Ground-state bootstrap of a soft mode with two components

On the whole of ℝ², with ħ = 1, H = ½(p_x² + p_y²) + V and
  V = 0.25(x² + y²) + 0.1(x² + y²)² + (x + y).
Bound the ground energy E₀ on both sides.

Bounds, including derived ones, are rounded outwards (lower ones down, upper ones up). Widths, growth factors and percentages come from the printed numbers, and keep two significant digits.

Expanded, V = 0.1x⁴ + 0.2x²y² + 0.1y⁴ + 0.25x² + 0.25y² + x + y. The ground state is invariant under (x, y) → (y, x). The partial derivatives of V are
  V_x = 0.4x³ + 0.4xy² + 0.5x + 1
  V_y = 0.4x²y + 0.4y³ + 0.5y + 1
Stationarity, ⟨[H, O]⟩ = 0, gives
  O = xp_x: ⟨p_x²⟩ = 0.4⟨x⁴⟩ + 0.4⟨x²y²⟩ + 0.5⟨x²⟩ + ⟨x⟩
  O = p_x: 0.4⟨x³⟩ + 0.4⟨xy²⟩ + 0.5⟨x⟩ + 1 = 0
So E₀ = ⟨ε⟩, with ε = 0.3x⁴ + 0.6x²y² + 0.3y⁴ + 0.5x² + 0.5y² + 1.5x + 1.5y.

Every state has ⟨O†O⟩ ≥ 0, and the ground state also has ⟨O†[H, O]⟩ ≥ 0, as O cannot lower its energy. For O = ∂_x + W, with a polynomial W, these are ⟨P⟩ ≥ 0 and ⟨N⟩ ≥ 0, where
  P = xV_x + W² − W_x, N = ½V_xx − 2WV_x + 0.5|∇W|², and likewise in the other variables.

From below:
  O = ∂_x + 0.92 + 0.98x − 0.12y − 0.19x² − 0.19y²: P₁ = 0.4361x⁴ + 0.4722x²y² + 0.0361y⁴ − 0.3724x³ + 0.0456x²y − 0.3724xy² + 0.0456y³ + 1.1108x² − 0.2352xy − 0.3352y² + 3.1832x − 0.2208y − 0.1336
  O = ∂_y + 0.92 − 0.12x + 0.98y − 0.19x² − 0.19y²: P₂ = 0.0361x⁴ + 0.4722x²y² + 0.4361y⁴ + 0.0456x³ − 0.3724x²y + 0.0456xy² − 0.3724y³ − 0.3352x² − 0.2352xy + 1.1108y² − 0.2208x + 3.1832y − 0.1336
  ε − 0.5P₁ − 0.5P₂ = 0.0639x⁴ + 0.1278x²y² + 0.0639y⁴ + 0.1634x³ + 0.1634x²y + 0.1634xy² + 0.1634y³ + 0.1122x² + 0.2352xy + 0.1122y² + 0.0188x + 0.0188y + 0.1336
This equals 0.12 + vᵀGv, where the positive pivots of G's Gaussian elimination show that it is a sum of squares:
  v = (x² + y², y, x, 1), G = [0.0639, 0.0817, 0.0817, −0.003; 0.0817, 0.1182, 0.1176, 0.0094; 0.0817, 0.1176, 0.1182, 0.0094; −0.003, 0.0094, 0.0094, 0.0136], pivots ≈ 0.064, 0.014, 0.0012, 4.3×10⁻⁴
Hence E₀ ≥ 0.12.

From above:
  O = ∂_x + 1.4x + 0.06y − 0.02xy + 0.02y²: N₃ = 0.016x⁴y − 0.016x³y² + 0.016x²y³ − 0.016xy⁴ − 1.12x⁴ − 0.048x³y − 1.12x²y² − 0.048xy³ + 0.02x²y − 0.02xy² − 0.7998x² − 0.0208xy + 0.161y² − 2.8012x − 0.1456y + 1.2318
  O = ∂_y + 0.06x + 1.4y + 0.02x² − 0.02xy: N₄ = −0.016x⁴y + 0.016x³y² − 0.016x²y³ + 0.016xy⁴ − 0.048x³y − 1.12x²y² − 0.048xy³ − 1.12y⁴ − 0.02x²y + 0.02xy² + 0.161x² − 0.0208xy − 0.7998y² − 0.1456x − 2.8012y + 1.2318
  −ε − 0.38N₃ − 0.38N₄ + 0.39V_x + 0.39V_y = 0.1256x⁴ + 0.03648x³y + 0.2512x²y² + 0.03648xy³ + 0.1256y⁴ + 0.156x³ + 0.156x²y + 0.156xy² + 0.156y³ − 0.257256x² + 0.015808xy − 0.257256y² − 0.185216x − 0.185216y − 0.156168
This equals −0.36 + vᵀGv:
  v = (y², xy, x², y, x, 1), G = [0.1256, 0.01824, 0.117, 0.078, 0.0669, −0.155; 0.01824, 0.0172, 0.01824, 0.0111, 0.0111, −0.0268; 0.117, 0.01824, 0.1256, 0.0669, 0.078, −0.155; 0.078, 0.0111, 0.0669, 0.052744, 0.034704, −0.092608; 0.0669, 0.0111, 0.078, 0.034704, 0.052744, −0.092608; −0.155, −0.0268, −0.155, −0.092608, −0.092608, 0.203832], pivots ≈ 0.13, 0.015, 0.017, 0.0023, 0.0014, 0.0049
Hence E₀ ≤ 0.36.

Give weight 1 to x and y and weight 2 to each momentum. Both conditions, for all O up to a total weight, and stationarity, for products of two such O, form a semidefinite program in the moments. Its least and greatest ⟨H⟩ bound E₀, and its duals are checked exactly. The width between the bounds is relative to the zero-point energy, E₀ − min V ≈ 1.31.

constraints | free moments | lower | upper | width | seconds
⟨V⟩ with position moments only | 8 | −1.1331 | none | — | 0.01
weight 2, without ⟨O†[H, O]⟩ ≥ 0 | 7 | 0.132 | none | — | 0.02
weight 2 (8 operators) | 9 | 0.132 | 0.29 | 0.12 | 0.03
weight 3 (16 operators) | 19 | 0.18072 | 0.1831 | 0.0018 | 0.07
weight 4 (30 operators) | 29 | 0.18138436 | 0.181399 | 1.1×10⁻⁵ | 0.2
weight 5 (50 operators) | 47 | 0.18138523 | 0.18138524 | 7.6×10⁻⁹ | 0.8

Trial states give E₀ ≤ 0.1899 (Hartree product) and E₀ ≤ 0.18138524 (44 oscillator states a variable). The bootstrap's upper bound passes the first at weight 3.

With constraints left out at weight 3, each bound's distance from the opposite end of the best interval, [0.18138523, 0.18138524], grows by the factor in brackets:

restriction | lower | upper
momenta appear in no product | 0.1785 (×4.3) | 0.278 (×56)
no O above weight 2 mixes variables | 0.1775 (×5.8) | 0.1884 (×4.1)
⟨O†O⟩ only without momenta | −0.33 (×770) | 0.194 (×7.4)
⟨O†[H, O]⟩ ≥ 0 only to weight 2, stationarity kept | 0.132 (×74) | 0.29 (×63)
⟨O†O⟩ only to weight 2 | 0.168 (×20) | 0.215 (×20)

The same constraints bound other means. The further columns are uncertified.

mean of | certified at weight 3 | a loose optimum at weight 2, without ⟨O†[H, O]⟩ ≥ 0 | Hartree product state
x | [−0.6926, −0.6913] | −0.68 | −0.69
x² | [0.8610, 0.8628] | 0.87 | 0.85
xy | [0.4460, 0.4488] | 0.41 | 0.47
x⁴ | [1.659, 1.673] | 1.59 | 1.61
p_x² | [0.6683, 0.6705] | 0.62 | 0.67

The covariance of x and y is in [−0.0337, −0.0290], so they are anticorrelated. O = x − y + 0.05x² − 0.05y² − 0.02x³ + 0.02x²y − 0.02xy² + 0.02y³ has zero mean, ⟨O[H, O]⟩ ≤ 0.7843 and ⟨O²⟩ ≥ 0.6509, so E₁ − E₀ ≤ 1.205 (diagonalization gives 1.197). A Gaussian with variances 0.37 and 0.37, centred at (−0.68, −0.68), gives E₀ ≤ 0.2007, above the best upper bound by 1.5% of the zero-point energy.